A sum of squares for two coupled anharmonic coordinates

A particle in two dimensions has H = −∇² + V with V = x²y²/4 + x²y/2 + x²/2 + y²/2 (ħ²/2m = 1). E₀ is its lowest energy. Enclose E₀ between a sum of squares and a Gaussian.

Bounds are rounded outwards (lower ones down, upper ones up). Gaps and percentages come from the rounded numbers as printed.

For any real vector field W, H = ΣAᵢ†Aᵢ + U with Aᵢ = ∂ᵢ + Wᵢ and U = V + div W − |W|². So E₀ ≥ min U.

W = (x/2, y/2) has div W = 1 and |W|² = x²/4 + y²/4, so
  U = x²y²/4 + x²y/2 + x²/4 + y²/4 + 1
    = (1/4)(xy + x)² + y²/4 + 1
and E₀ ≥ 1.

W = (x/2, 7y/10) has div W = 6/5 and |W|² = x²/4 + 49y²/100, so
  U = x²y²/4 + x²y/2 + x²/4 + y²/100 + 6/5
    = (1/4)(xy + x)² + y²/100 + 6/5
and E₀ ≥ 6/5 = 1.2.

Upper bound. Let ψ² be Gaussian with variances (α, β) and mean (0, y₀), so that its kinetic energy is 1/(4α) + 1/(4β). Here ⟨V⟩ = y₀²α/4 + αβ/4 + y₀α/2 + α/2 + y₀²/2 + β/2. With α = 2/3, β = 2/3 and y₀ = −1/6, E₀ ≤ (3/8 + 3/8) + (25/216 − 1/18 + 1/3 + 25/72) = 161/108 < 1.491.

So 1.200 ≤ E₀ ≤ 1.491, a gap of 20% of the zero-point energy. Numerically (uncertified) E₀ ≈ 1.4627. On the same scale the lower bounds 1.000 and 1.200 miss it by 32% and 18%, and the upper by 1.9%.